Error bounds on the C2–O7 spin correlation in isocyanuric acid

Isocyanuric acid, C₃H₃N₃O₃, is the planar ring NH–C(O)–NH–C(O)–NH–C(O), numbered 1 to 6 in that order, with O7 on C2, O8 on C4 and O9 on C6. The ring atoms lie on a circle in the yz plane, with z pointing from its centre to N1 and numbers increasing from +z towards +y, and outside bonds are radial. Its bonds, and their symmetric copies, are N1–C2 = 1.39, C2–O7 = 1.21 and N–H = 1.01 Å. Ĥ is the Coulomb Hamiltonian of 12 π electrons (54 more are frozen) in 9 orbitals: π₁² π₂² π₃² π₄² π₅² π₆² of Hartree–Fock (RHF) in cc-pVDZ, and the 3 virtual π combinations closest to the STO-3G space. Its rounded integrals define a finite-basis problem, not the continuum one. Energies are in mEh, with totals counted from E(RHF) = −503.417 Eh. The Fock levels are π₁ −710, π₂ −612, π₃ −612, π₄ −463, π₅ −463, π₆ −445, π₇ 215, π₈ 215 and π₉ 343. Percentages are uncertified weights of vectors in excitations i → a of the RHF determinant (only the largest are listed).

ψ is the lowest of 1292 ¹A₁ states (in C₂v), and A is the C2–O7 spin correlation, the scalar product of the π spins on the two atoms, averaged over its C₂v images. Operators are projected on these states. Atomic orbitals are the valence STO-3G functions, projected on the active orbitals and Löwdin-orthogonalized. Enclose ⟨A⟩ in ψ from the means E, a and standard deviations σ, Δ of Ĥ, A in trial states φ: configuration interaction truncated by excitation rank. A sharp floor under the second level may be used. Bounds are rounded outwards. Widths are taken from the printed bounds; other table entries, intermediate steps and diagnostics use unrounded values.

As an exception, ratios quoted in the text come from the printed numbers. Bounds on sin θ and the margin after ± are rounded up, and the worst-case cos θ down.

On the ¹A₁ states, verified factorizations give A₋ = −0.75 ≤ A ≤ A₊ = 0.25. The determinant's Δ² = 0.244² is 12% π₄ → π₇, 11% π₆ → π₉ and 5.9% π₆ → π₈, and its σ² = 256² is 5.6% π₄ π₆ → π₇ π₉, 5.6% π₅ π₆ → π₈ π₉ and 5.6% π₁ π₂ → π₇ π₉. The second ¹A₁ level (53% π₆ → π₈), rounded down, is β = 343. A verified Cholesky factorization of Ĥ − β plus a rank-one term proves that only ψ lies below it (this step needs the whole matrix, and is not timed below).

Write ψ = φ cos θ + χ sin θ, with χ ⊥ φ. Any admixture of levels above β adds to the spread of φ's energy, so (Temple, Eckart) tan θ ≤ σ/(β − E), which for CISD is 69.28/(343 + 59.5): at worst, sin θ = 0.1697 and cos θ = 0.9854. If B ⪰ 0 has mean b in φ, Cauchy–Schwarz gives ⟨B⟩ ≥ ⟨ψ|B|φ⟩²/b ≥ (b cos θ − Δ sin θ)²/b for a positive bracket (Weinhold). Here a = −0.300 and Δ = 0.2556. For B = A + 0.75 the bracket is 0.450×0.9854 − 0.2556×0.1697 = 0.400, so ⟨A⟩ ≥ −0.75 + 0.400²/0.450 ≈ −0.40. For B = 0.25 − A the bracket is 0.550×0.9854 − 0.2556×0.1697 = 0.499, so ⟨A⟩ ≤ 0.25 − 0.499²/0.550 ≈ −0.20. Without Δ, the bound a ± (A₊ − A₋) sin θ = −0.300 ± 0.170 is 1.7 times as wide.

The same steps for each trial state, with the milliseconds taken to find it, give:
φ | dimension | ms | E | σ | a | Δ | sin θ ≤ | lower | upper
RHF | 1 | <0.1 | 0.0 | 256 | −0.229 | 0.244 | 0.598 | −0.61 | 0.14
CISD | 102 | 0.5 | −59.5 | 69.3 | −0.300 | 0.256 | 0.170 | −0.40 | −0.20
CISDT | 394 | 5 | −59.8 | 65.7 | −0.299 | 0.255 | 0.161 | −0.39 | −0.20
CISDTQ | 879 | 43 | −61.8 | 8.66 | −0.304 | 0.258 | 0.0214 | −0.316 | −0.292
CISDTQ5 | 1197 | 120 | −61.8 | 7.19 | −0.304 | 0.258 | 0.0178 | −0.314 | −0.294

The RHF value, −0.2294, is first excluded by CISDTQ, and CISDTQ5 proves that correlation in this space lowers ⟨A⟩ by 0.064 to 0.085. ⟨A⟩ is negative, as CISD is the first to prove. Since separable states of two orbitals cannot go below −1/4, these two are entangled. The width at CISDTQ5 is 27% of 0.0747, the distance from RHF's −0.2294 to the uncertified true −0.3041.

Diagonalization (uncertified) gives E₀ = −61.85 and ⟨A⟩ = −0.3041, and locates the slack. For some of the trial states, the table compares the bound on sin θ that an exact E₀ would allow with the true value, and then shows what the error χ is made of and how much it changes ⟨A⟩:
φ | E − E₀ | Eckart's √((E − E₀)/(β − E₀)) | true sin θ | χ | unsigned cosine of χ and (A − a)φ | linear term, sin 2θ ⟨χ, Aφ⟩ | ⟨A⟩ − a
CISD | 2.4 | 0.077 | 0.037 | 69% quadruples | 0.24 | −0.0047 | −0.0046
CISDT | 2.0 | 0.071 | 0.033 | 90% quadruples | 0.29 | −0.0049 | −0.0049
CISDTQ | 0.023 | 0.0077 | 0.0028 | 59% 6-fold excitations | 0.037 | −5.3×10⁻⁵ | −5.2×10⁻⁵
CISDTQ5 | 0.015 | 0.0062 | 0.0022 | 97% 6-fold excitations | 0.054 | −6.0×10⁻⁵ | −6.0×10⁻⁵

At CISDT, the bound on sin θ is 4.9 times the truth: it allows for an error only 405 above E₀, while the root-mean-square excitation is 2010. For CISDT, (A − a)φ is 57% doubles and χ mainly quadruples, and taking the two as parallel overstates the linear term 3.4-fold.

With CISDTQ5's sin θ ≤ 0.0178, the same quantity at some other places (* averaged over equivalent places) is bounded too:
place | range | RHF | a | Δ | lower | upper
N1–C2* | [−0.5, 0.25] | −0.061 | −0.063 | 0.164 | −0.069 | −0.056
N1–N3* | [−0.5, 0.25] | −0.0047 | −0.0036 | 0.0826 | −0.0067 | −0.0006
N1–C4 | [−0.75, 0.25] | −0.001 | −0.0001 | 0.165 | −0.007 | 0.006
N1–O7* | [−0.5, 0.25] | −0.0218 | −0.0280 | 0.128 | −0.0328 | −0.0233
N1–O8 | [−0.75, 0.25] | −0.002 | −0.003 | 0.157 | −0.009 | 0.004
C2–C4* | [−0.5, 0.25] | −0.0004 | 0.002 | 0.174 | −0.005 | 0.008
C2–O8* | [−0.5, 0.25] | −0.002 | −0.001 | 0.164 | −0.008 | 0.005

This proves the order C2–O7 < N1–C2 < N1–O7 < {N1–O8, C2–O8, N1–C4, N1–N3, C2–C4}.